Bounds on the charge gap of phthalimide in the Hubbard model

The molecule is C₈H₅NO₂, with the SMILES O=C1NC(=O)c2ccccc21. Its 11 heavy atoms, numbered in that order, have one π orbital each, and the 12 bonds are 1–2–3–4–5, 6–7–8–9–10–11, 2–11, 4–6 and 6–11. The Hamiltonian is H = −t Σ hᵢⱼ + Σ εᵢnᵢ + U Σ nᵢ↑nᵢ↓, where hᵢⱼ = Σσ (c†ᵢσ cⱼσ + h.c.) hops along a bond. Here t = 1 and U = 1.5, so energies are in units of t. The site energy εᵢ is −1 on oxygens 1 and 5, −2.25 on nitrogen 3, and 0 elsewhere.

E(N) is the lowest energy of this finite lattice model with N π electrons and any spin. We bound Δ = E(13) + E(11) − 2E(12), the model's ionization energy less its electron affinity.

Bounds are rounded outwards (lower ones down, upper ones up). Differences and percentages come from the printed numbers.

The Hückel levels are −3.175, −2.034, −1.775, −1.367, −1 (twice), 0.186, 0.796, 1.360, 1.530 and 2.228, so 12 free electrons close a shell below a gap of 1.186.

energy | N = 11 | N = 12 | N = 13 | second difference
free electrons | −19.702 | −20.702 | −20.516 | 1.186
least interaction energy | 0 | 1.5 | 3 | 0
best determinant found (upper bounds) | −15.334 | −15.379 | −14.408 | 1.016
Lanczos vector (upper bounds) | −15.669 | −15.729 | −14.697 | 1.092

The Lanczos vectors have spins 1/2, 0 and 1/2. To prove Δ > 0, lower bounds on E(11) and E(13) must add up to more than 2×(−15.729) = −31.458. For each N we minimize ⟨H⟩ over moments for which ⟨A†B⟩ is a positive semidefinite matrix and ⟨A†(Σnᵢ − N)⟩ = 0, averaging over the symmetry (1↔5, 2↔4, 6↔11, 7↔10, 8↔9), and verify the dual solution in interval arithmetic. For N = 11 and 13 every multiplet has a member with total Sᶻ = ½, so that is fixed too. Rung 0 draws A and B from 1, cᵢσ, nᵢ, nᵢ↑nᵢ↓, cᵢ↑cᵢ↓ and the spins Sᵢ, and each later rung adds a family, all together with adjoints, spin-rotated images and i ↔ j.

rung | added | most moments | seconds | E(11) ≥ | E(12) ≥ | E(13) ≥ | Δ ≥ | Δ ≤
0 | – | 393 | 0.5 | −18.592 | −18.691 | −17.427 | −4.561 | 7.016
1 | nᵢ↓cᵢ↑ on the 11 atoms | 563 | 1 | −16.034 | −15.920 | −14.945 | 0.479 | 1.474
2 | Sᶻᵢcⱼ↑ + S⁻ᵢcⱼ↓ on the 12 bonds | 1278 | 6.3 | −15.840 | −15.818 | −14.801 | 0.817 | 1.270
3 | Sᶻᵢcₖ↑ + S⁻ᵢcₖ↓ on the 17 pairs i, k two bonds apart | 3160 | 58 | −15.787 | −15.786 | −14.767 | 0.904 | 1.206
4 | c†ᵢσ cⱼσ′ and cᵢσ cⱼσ′ on the 12 bonds | 4063 | 85 | −15.784 | −15.783 | −14.762 | 0.912 | 1.200

Rung 1 is the first to prove Δ > 0. By the last, 12 electrons are favoured over both 11 and 13 for every chemical potential between −15.729 + 15.784 = 0.055 and −14.762 + 15.729 = 0.967. The last brackets on the three energies are 0.115, 0.054 and 0.065 wide, which makes that on Δ 0.288 wide, or 26% of the trial states' |Δ|.

Rung 2 gives these bounds when it is told less about the sector.

rung 2 with | E(11) ≥ | E(12) ≥ | E(13) ≥ | Δ ≥ | Δ ≤
no condition on Sᶻ | −15.885 | −15.818 | −14.851 | 0.722 | 1.270
only ⟨Σnᵢ⟩ = N | −15.885 | −15.818 | −14.851 | 0.722 | 1.270

These are some of the last rung's uncertified moments, with the symmetry-averaged trial states' in brackets.

moment | N = 11 | N = 12 | N = 13
⟨n₁⟩ | 1.143 (1.123) | 1.371 (1.375) | 1.552 (1.561)
⟨n₂⟩ | 0.778 (0.761) | 0.825 (0.819) | 0.957 (0.957)
⟨n₃⟩ | 1.657 (1.647) | 1.725 (1.727) | 1.740 (1.740)
⟨n₆⟩ | 0.924 (0.932) | 0.998 (0.998) | 1.076 (1.076)
⟨n₇⟩ | 0.916 (0.939) | 0.966 (0.967) | 1.011 (1.005)
⟨n₈⟩ | 0.910 (0.921) | 0.977 (0.978) | 1.035 (1.032)
Σ⟨nᵢ↑nᵢ↓⟩ | 2.240 (2.344) | 2.937 (3.004) | 3.547 (3.626)